A three-state model of the C1–C6 midpoint density in barrelene, bounded by hand

Barrelene, C₈H₈, has the SMILES C1=CC2C=CC1C=C2, whose order numbers its heavy atoms. The conformer taken has these (x, y, z) in Å and their images under x → −x and y → −y: C1 (1.23, 0.67, −0.71), C3 (0, −1.27, 0), C7 (0, 0.67, 1.42), H on C1 (1.99, 1.30, −1.15), H on C3 (0, −2.36, 0), H on C7 (0, 1.30, 2.30). Take the Coulomb Hamiltonian Ĥ of 6 electrons (50 more are frozen) in 8 orbitals: 11a₁² 5b₁² 6b₁² of Hartree–Fock (RHF) in 6-31G, and the span of their 5 most occupied MP2 natural virtuals. A is the C1–C6 midpoint density, the density of all electrons halfway between those nuclei, averaged over its C₂v images (in a₀⁻³).

Keep only the RHF determinant Φ and the normalized parts 5b₁ 6b₁ → 4a₂ 5a₂ of ĤΦ and 11a₁ 6b₁ → 9b₂ 5a₂ of ĤΦ. In that order, rounding defines a finite model. With rows separated by semicolons, the energy above Φ's, in 0.01 Eh, is
H = [0, 10, 10; 10, 90, 1; 10, 1, 90],
and A = 0.222713 + 0.0001B, with
B = [0, 0, 0; 0, −34, 0; 0, 0, −11].
Enclose ⟨B⟩ in the lowest eigenvector ψ of H, whose eigenvalue is E₀. Bounds are rounded outwards.

The bounds on s² and 2sΔ, and the second proof's energy U, are rounded up before they are used. Widths and the percentage come from the printed numbers.

Without its first row and column, H has Gershgorin discs that start at 90 − 1 = 89 and 90 − 1 = 89. By interlacing, its second eigenvalue is at least β = 89. The discs of B give −34 ≤ B ≤ 0. A trial vector with mean energy U and variance σ² is within an angle of ψ whose sine s obeys s² ≤ σ²/(σ² + (β − U)²). If B has mean b and variance Δ² in it, splitting ψ along and across it gives b − 2sΔ − s²(b + 34) ≤ ⟨B⟩ ≤ b + 2sΔ + s²(0 − b).

Φ itself has U = b = 0, σ² = 10² + 10² = 200 and Δ² = 0. So s² ≤ 200/(200 + 89²) ≈ 0.0247, 2sΔ ≤ 0, and ⟨B⟩ lies in [−0.84, 0.00].

First-order perturbation theory gives (1, −10/90, −10/90), and 20 times that rounds to v = (20, −2, −2). Then v·v = 408, Hv = (−40, 18, 18) and Bv = (0, 68, 22), so U = −872/408 ≈ −2.137255, σ² = 2248/408 − U² ≈ 0.94195, b = −180/408 ≈ −0.441 and Δ² = 5108/408 − b² ≈ 12.32. So s² ≤ 0.94195/(0.94195 + 91.137²) ≈ 0.000114, 2sΔ ≤ 0.0750, and ⟨B⟩ lies in [−0.53, −0.36].

Correcting each entry but the first by its residual over H_ii − U gives (20, −2 − 13.7/92.1, −2 − 13.7/92.1), and 5 times that rounds to v = (100, −11, −11). Then v·v = 10242, Hv = (−220, −1, −1) and Bv = (0, 374, 121), so U = −21978/10242 ≈ −2.145870, σ² = 48402/10242 − U² ≈ 0.12108, b = −5445/10242 ≈ −0.532 and Δ² = 154517/10242 − b² ≈ 14.80. So s² ≤ 0.12108/(0.12108 + 91.146²) ≈ 1.46×10⁻⁵, 2sΔ ≤ 0.0295, and ⟨B⟩ lies in [−0.562, −0.502].

Correcting each entry but the first by its residual over H_ii − U gives (100, −11 + 24.6/92.1, −11 + 24.6/92.1), and 5 times that rounds to v = (500, −54, −54). Then v·v = 255832, Hv = (−1080, 86, 86) and Bv = (0, 1836, 594), so U = −549288/255832 ≈ −2.14706526, σ² = 1181192/255832 − U² ≈ 0.0071720, b = −131220/255832 ≈ −0.513 and Δ² = 3723732/255832 − b² ≈ 14.29. So s² ≤ 0.0071720/(0.0071720 + 91.147²) ≈ 8.64×10⁻⁷, 2sΔ ≤ 0.00703, and ⟨B⟩ lies in [−0.520, −0.505].

A second proof needs no gap. If H + λB − L is positive, its mean in ψ gives λ⟨B⟩ ≥ L − E₀ ≥ L − U, with U = −2.14706 from the last v. Each L is just under the lowest eigenvalue of H + λB, found numerically, at the best of 12 round λ of each sign. For λ = 0.02 and L = −2.15735 that matrix is [2.15735, 10, 10; 10, 91.47735, 1; 10, 1, 91.93735]. Eliminating from the last row up, exactly but shown rounded, leaves [1.069653, 9.89123; 9.89123, 91.466473], and finally 1.069653 − 9.89123²/91.466473 ≈ 1×10⁻⁵. All pivots are positive, so ⟨B⟩ ≥ (−2.15735 + 2.14706)/0.02 = −0.5145.

For λ = −0.02 and L = −2.13707 that matrix is [2.13707, 10, 10; 10, 92.81707, 1; 10, 1, 92.35707]. Eliminating from the last row up, exactly but shown rounded, leaves [1.054316, 9.891725; 9.891725, 92.806242], and finally 1.054316 − 9.891725²/92.806242 ≈ 9×10⁻⁶. All pivots are positive, so ⟨B⟩ ≤ (−2.13707 + 2.14706)/(−0.02) = −0.4995.

The two intervals are about equally wide. Together they put ⟨B⟩ in [−0.5145, −0.505], and this model's ⟨A⟩ in [0.22266155, 0.2226625] a₀⁻³. Diagonalization (uncertified) gives E₀ = −2.14714, a second eigenvalue of 89.0 against β = 89, and ⟨B⟩ = −0.507, of whose size the width is 1.9%. With all ¹A₁ states of these orbitals, ⟨A⟩ would be 0.22235; the bounds cover neither the truncation nor the rounding.